Moment hierarchy for the transverse-field Ising ferromagnet on the bilayer deltoidal trihexagonal lattice, J = (−1, −1, −1, −1, −1), h = 2

Spins 1/2 with Pauli matrices X, Y, Z sit on the infinite bilayer deltoidal trihexagonal lattice. Its 2D cell has twelve sites (A1, A2, B1 to B6, C1 to C4), and B3(1,0) is B3 shifted by (1,0) cells. Each cell's 30 bonds form five symmetry classes:
class 1, J₁ = −1: A1–B3, A1–B3(1,0), A1–B4, A1–B4(1,−1), A1–B6, A1–B6(0,−1), A2–B1, A2–B1(1,−1), A2–B2, A2–B2(1,0), A2–B5, A2–B5(0,−1) (in a layer, making separate nets)
class 2, J₂ = −1: B1–C1, B1–C2, B2–C1, B2–C2(0,−1), B3–C3(0,−1), B3–C4, B4–C3, B4–C4, B5–C1(1,0), B5–C2, B6–C3, B6–C4(1,0) (in a layer, making separate nets)
class 3, J₃ = −1: B1–B4, B2–B3, B5–B6 (rungs, making dimers)
class 4, J₄ = −1: A1–A2 (rungs, making dimers)
class 5, J₅ = −1: C1–C4, C2–C3 (rungs, making dimers)
H = Σ J ZᵢZⱼ − h Σ Xᵢ counts each bond once, with h = 2. Bound the ground-state energy per site, e.

Bounds and proved ranges are rounded outwards (lower ends down, upper ends up). Gaps and percentages come from the printed numbers.

Let z₁, z₂, z₃, z₄, z₅ be the means of ⟨ZZ⟩ over each class and x(A), x(B), x(C) those of ⟨X⟩ over each letter's sites. Then e = −z₁ − z₂ − 0.25 z₃ − (1/12)z₄ − (1/6)z₅ − (1/3)x(A) − x(B) − (2/3)x(C). Squares give a first bound. Products are symmetrized, so that anticommuting strings cancel, and a string outside H is bounded by ±1.
Call A1 site 0 and B3, B4, B6, B3(1,0), B6(0,−1), B4(1,−1), A2 sites 1 to 7, with T₁ = Z₀Z₁+Z₀Z₂+Z₀Z₃+Z₀Z₄+Z₀Z₅+Z₀Z₆, T₂ = Z₀Z₇ and T₃ = X₀. For V = −1.6 + 0.17 T₁ + 0.26 T₂ + T₃,
  0 ≤ V² = 2.56 − 0.544 T₁ − 0.832 T₂ − 3.2 T₃ + 0.0289 T₁² + 0.0884 T₁T₂ + 0.34 T₁T₃ + 0.0676 T₂² + 0.52 T₂T₃ + T₃².
On average T₁ = 6z₁, T₂ = z₄, T₃ = x(A), T₁² ≤ 36, T₁T₂ ≤ 6, T₁T₃ = 0, T₂² = 1, T₂T₃ = 0 and T₃² = 1, so −3.264 z₁ − 0.832 z₄ − 3.2 x(A) ≥ −5.1984.
Call B1 site 0 and A2, A2(−1,1), C1, C2, B4 sites 1 to 5, with T₁ = Z₀Z₁+Z₀Z₂, T₂ = Z₀Z₃+Z₀Z₄, T₃ = Z₀Z₅ and T₄ = X₀. For V = −1.6 + 0.33 T₁ + 0.16 T₂ + 0.25 T₃ + T₄,
  0 ≤ V² = 2.56 − 1.056 T₁ − 0.512 T₂ − 0.8 T₃ − 3.2 T₄ + 0.1089 T₁² + 0.1056 T₁T₂ + 0.165 T₁T₃ + 0.66 T₁T₄ + 0.0256 T₂² + 0.08 T₂T₃ + 0.32 T₂T₄ + 0.0625 T₃² + 0.5 T₃T₄ + T₄².
On average T₁ = 2z₁, T₂ = 2z₂, T₃ = z₃, T₄ = x(B), T₁² ≤ 4, T₁T₂ ≤ 4, T₁T₃ ≤ 2, T₁T₄ = 0, T₂² ≤ 4, T₂T₃ ≤ 2, T₂T₄ = 0, T₃² = 1, T₃T₄ = 0 and T₄² = 1, so −2.112 z₁ − 1.024 z₂ − 0.8 z₃ − 3.2 x(B) ≥ −5.0729.
Call C1 site 0 and B1, B2, B5(−1,0), C4 sites 1 to 4, with T₁ = Z₀Z₁+Z₀Z₂+Z₀Z₃, T₂ = Z₀Z₄ and T₃ = X₀. For V = −1.6 + 0.33 T₁ + 0.26 T₂ + T₃,
  0 ≤ V² = 2.56 − 1.056 T₁ − 0.832 T₂ − 3.2 T₃ + 0.1089 T₁² + 0.1716 T₁T₂ + 0.66 T₁T₃ + 0.0676 T₂² + 0.52 T₂T₃ + T₃².
On average T₁ = 3z₂, T₂ = z₅, T₃ = x(C), T₁² ≤ 9, T₁T₂ ≤ 3, T₁T₃ = 0, T₂² = 1, T₂T₃ = 0 and T₃² = 1, so −3.168 z₂ − 0.832 z₅ − 3.2 x(C) ≥ −5.1225.
Multiplying by 5/48, 0.3125 and 5/24 and adding gives e ≥ −3.19397 + R, with the remainder R = −0.02 z₂ + 0.00334 z₄ + 0.00667 z₅ (rounded away from zero). Since z₂ ≤ 1, z₄ ≥ −1 and z₅ ≥ −1, R ≥ −0.03001. So e ≥ −3.2240.

Any state bounds e from above. These repeat a unit along the given cell vectors, perhaps with commuting or disjoint gates on top, so that interval arithmetic can evaluate them on the infinite lattice.
optimized unit | repeated by | e ≤
twelve unentangled spins | (1,0) (0,1) | −2.9124
twelve spins with 30 commuting gates exp(−iθSᶻSᶻ), one a bond, in local axes | (1,0) (0,1) | −2.9169
one 12-site cluster | (1,0) (0,1) | −2.9157
one 12-site cluster joined by three 4-site gates | (1,0) (0,1) | −2.9169

The matrix ⟨P†Q⟩ over any list of operators is positive semidefinite in every state. A ground state averaged over symmetries keeps its energy, so entries can be equated under translations and 24 point operations, and many vanish or coincide by spin symmetries and time reversal. Optimizing over the remaining entries, or moments, is a semidefinite program, whose dual certificate is verified in interval arithmetic. Lists are centred on A1, B1 and C1, with 1 included, and reach is the sum of an operator's sites' distances from the centre, in bonds. For example, with A1, B3, A2, B4 as sites 0 to 3, the matrix's real part includes
P \ Q | Z₀ | Z₁ | Z₂ | Z₃ | iY₀
Z₀ | 1 | z₁ | z₄ | z₁ | x(A)
Z₁ | z₁ | 1 | ⟨Z₁Z₂⟩ | ⟨Z₁Z₃⟩ | 0
Z₂ | z₄ | ⟨Z₁Z₂⟩ | 1 | ⟨Z₁Z₂⟩ | 0
Z₃ | z₁ | ⟨Z₁Z₃⟩ | ⟨Z₁Z₂⟩ | 1 | 0
iY₀ | x(A) | 0 | 0 | 0 | 1

rung | operators added (how many at each centre) | moments | e ≥ | relative gap to −2.9169 | seconds
1 | X, Y, Z to reach 1 (24+18+15); H's own bond strings to reach 1 (7+5+4) | 58 | −2.9799 | 2.2% | <0.1
2 | X, Y, Z to reach 3 (186+138+96); H's own bond strings to reach 3 (37+27+19) | 525 | −2.9408 | 0.82% | 0.6
3 | other Pauli strings on bonds to reach 1 (56+40+32) | 1130 | −2.9222 | 0.18% | 2
4 | X, Y, Z to reach 4 (348+276+186); H's own bond strings to reach 5 (103+77+52); other Pauli strings on bonds to reach 3 (296+216+152) | 4428 | −2.9185 | 0.055% | 40

Starting from rung 3's −2.9222, each group of operators is either dropped or extended by one shell, and the extensions' gains were used to choose rung 4:
operators | e ≥ if dropped | next reach (how many) | moments | e ≥ if extended
X, Y, Z | −2.9427 | 4 (348+276+186) | 1887 | −2.9216
H's own bond strings | −2.9224 | 5 (103+77+52) | 1611 | −2.9215
other Pauli strings on bonds | −2.9408 | 3 (296+216+152) | 2905 | −2.9188
Dropping X, Y, Z costs most, 0.0205 or 387% of that rung's gap. Of the extensions that were run, that of other Pauli strings on bonds gains most, 0.0034 or 64% of that rung's gap.

Rung 4 raises the −3.2240 worked out above to −2.9185, with a separate certificate that isn't printed. So −2.9185 ≤ e ≤ −2.9169. Quantum Monte Carlo on 768 sites at temperature 1/10 gives an uncertified −2.9168 ± 0.0004, which is 0.0001 above the upper bound, but within its error of it. Minimizing and maximizing a mean under rung 3 and e ≤ −2.9169 bounds it too.
symmetry-averaged mean | rung 4, uncertified | best trial state | proved range
z₁ | 0.868 | 0.870 | 0.819 to 0.901
z₂ | 0.795 | 0.797 | 0.742 to 0.842
z₃ | 0.833 | 0.835 | not run
z₄ | 0.906 | 0.909 | not run
z₅ | 0.762 | 0.763 | not run
x(A) | 0.307 | 0.301 | not run
x(B) | 0.412 | 0.409 | not run
x(C) | 0.496 | 0.494 | 0.417 to 0.576
ZZ on A1–C3 (2 steps) | 0.824 | not run | 0.762 to 0.871
ZZ on A1–B1 (2 steps) | 0.866 | not run | 0.813 to 0.901
ZZ on A1–C1 (3 steps) | 0.824 | not run | 0.759 to 0.870
ZZ on A1–B3(0,1) (3 steps) | 0.865 | not run | not run
ZZ on A1–B1(1,0) (4 steps) | 0.866 | not run | not run

At other values of h, rung 3 and a state with commuting gates, its repeating unit and angles chosen afresh for each row, give these bounds, beside some of the rung's uncertified means:
h | e ≥ | e ≤ | relative gap | x(A) | x(B) | x(C) | ZZ on A1–C3
0.5 | −2.5260 | −2.5258 | 0.0079% | 0.07 | 0.10 | 0.12 | 0.99
1 | −2.6042 | −2.6036 | 0.023% | 0.15 | 0.20 | 0.25 | 0.96
1.5 | −2.7360 | −2.7339 | 0.077% | 0.23 | 0.31 | 0.38 | 0.90
2.5 | −3.1632 | −3.1532 | 0.32% | 0.41 | 0.53 | 0.61 | 0.71
3 | −3.4589 | −3.4431 | 0.46% | 0.52 | 0.64 | 0.72 | 0.58
4 | −4.2111 | −4.1836 | 0.66% | 0.78 | 0.85 | 0.90 | 0.26